Bounds from concavity in the pair-hopping model on a chain with four-rings and six sites per cell at n = 1

Spin-½ electrons move on an infinite one-dimensional lattice with sites A, B, C, D, E and F in each cell. Each cell's bonds, with the far end's cell offset in brackets, are of three types:
  α: A–C, A–F, C–E, E–F
  β: A–D, B–E
  γ: A–E(1)
Coordination numbers are 4 for A and E, 1 for B and D, and 2 for C and F.

  H = Σ_bonds [−t T_ij − W P_ij],

with T_ij = Σ_σ (c†_iσ c_jσ + h.c.) and P_ij = c†_i↑ c†_i↓ c_j↓ c_j↑ + h.c. Here t = 1 and W = −1. There is n = 1 electron per site, and e is the ground-state energy per site. What do energy bounds at other values of W prove about w = ⟨∂H/∂W⟩ per site, in any ground state at W = −1?

Bounds on e and w are rounded outwards (lower ones down, upper ones up). Gaps come from the printed numbers.

Here w = −(2/3)⟨P_ij on α bonds⟩ − (1/3)⟨P_ij on β bonds⟩ − (1/6)⟨P_ij on γ bonds⟩, averaged over equivalent terms. The ground state at W = −1 is a trial state at any other W, so e(W) ≤ e(−1) + (W + 1)w. A lower bound at a larger W therefore limits w from below, and one at a smaller W from above.

Lower bounds come from Anderson's argument. In a symmetry-averaged state equivalent terms have equal means, so one cell of H has the same mean as any cluster operator h with the same total coefficient for each type of term. That mean is at least the lowest level of h over all particle numbers. The equivalent sites are A ~ E, B ~ D and C ~ F. The coefficients are optimized on the sites A0 C0 D0 E1, and then on A0 A1 B1 C1 D1 E1 F1 E2, in 1 s a point. Sites are named by position, so B1 is site B of cell 1. Upper bounds are from matrix-product states of bond dimension up to 56. The gap between the two is given relative to the energy that the upper bound gains over uncorrelated sites, filled at random. These have energy 0.

At W = −1, with sites numbered from 1 as listed, the coefficients on four sites round to
  h = −4 T_12 − 2 T_13 − T_14 + 4 P_12 + 2 P_13 + P_14.
With 0, 1, 2, … electrons the lowest levels are about 0.00, −4.58, −7.89, −7.85, −8.033, −7.85, −7.89, −4.58, 0.00. The proved minimum gives e ≥ −8.0328/6 ≥ −1.339.

At W = −2, the coefficients on four sites round to
  h = −4 T_12 − 2 T_13 − T_14 + 8 P_12 + 4 P_13 + 2 P_14.
The levels are about 0.00, −4.58, −9.59, −9.43, −9.972, −9.43, −9.59, −4.58, 0.00. The proved minimum gives e ≥ −9.9717/6 ≥ −1.662.

The table's other lower bounds, including all those on 8 sites, come from separate certificates that are not shown. Unless stated otherwise, what follows uses the better lower bound in each row.
W | lower bound, 4 sites | lower bound, 8 sites | upper bound | gap
−4 | −3.290 | −2.817 | – | –
−3 | −2.473 | −2.116 | – | –
−2 | −1.662 | −1.418 | −1.372 | 3.4%
−1.5 | −1.349 | −1.170 | – | –
−1 | −1.339 | −1.099 | −1.064 | 3.3%
−0.75 | −1.366 | −1.090 | – | –
−0.5 | −1.407 | −1.092 | −1.080 | 1.1%
−0.25 | −1.462 | −1.108 | – | –
0 | −1.528 | −1.137 | – | –

The chords from W = −1 are:
  to −4: w ≤ (−1.064 + 2.817)/3 ≤ 0.585
  to −3: w ≤ (−1.064 + 2.116)/2 ≤ 0.526
  to −2: w ≤ (−1.064 + 1.418) ≤ 0.354
  to −1.5: w ≤ (−1.064 + 1.170)/0.5 ≤ 0.212
  to −0.75: w ≥ (−1.090 + 1.064)/0.25 ≥ −0.104
  to −0.5: w ≥ (−1.092 + 1.064)/0.5 ≥ −0.056
  to −0.25: w ≥ (−1.108 + 1.064)/0.75 ≥ −0.059
  to 0: w ≥ (−1.137 + 1.064) ≥ −0.073
So −0.056 ≤ w ≤ 0.212, from W = −0.5 and −1.5. The trial state has 0.001 (uncertified). With four sites the range is −0.464 to 0.570. The short chord to −0.75 is not the best, and over so small a step the gap 0.035 amounts to 0.14 in w.

At W = −2 the best chords go to −1.5 and −4: w ≥ (−1.170 + 1.372)/0.5 ≥ 0.404 and w ≤ (−1.372 + 2.817)/2 ≤ 0.723, against 0.659 in the trial state.
At W = −0.5 the best chords go to −0.25 and −1: w ≥ (−1.108 + 1.080)/0.25 ≥ −0.112 and w ≤ (−1.080 + 1.099)/0.5 ≤ 0.038, against −0.066 in the trial state.
Thus w falls by at least 0.366 from W = −2 to −0.5. Concavity also fills in the table: e(−0.875) is at least the average of −1.099 and −1.090, so at least −1.095, and at most −1.064 + 0.125 × (0.212) ≤ −1.037.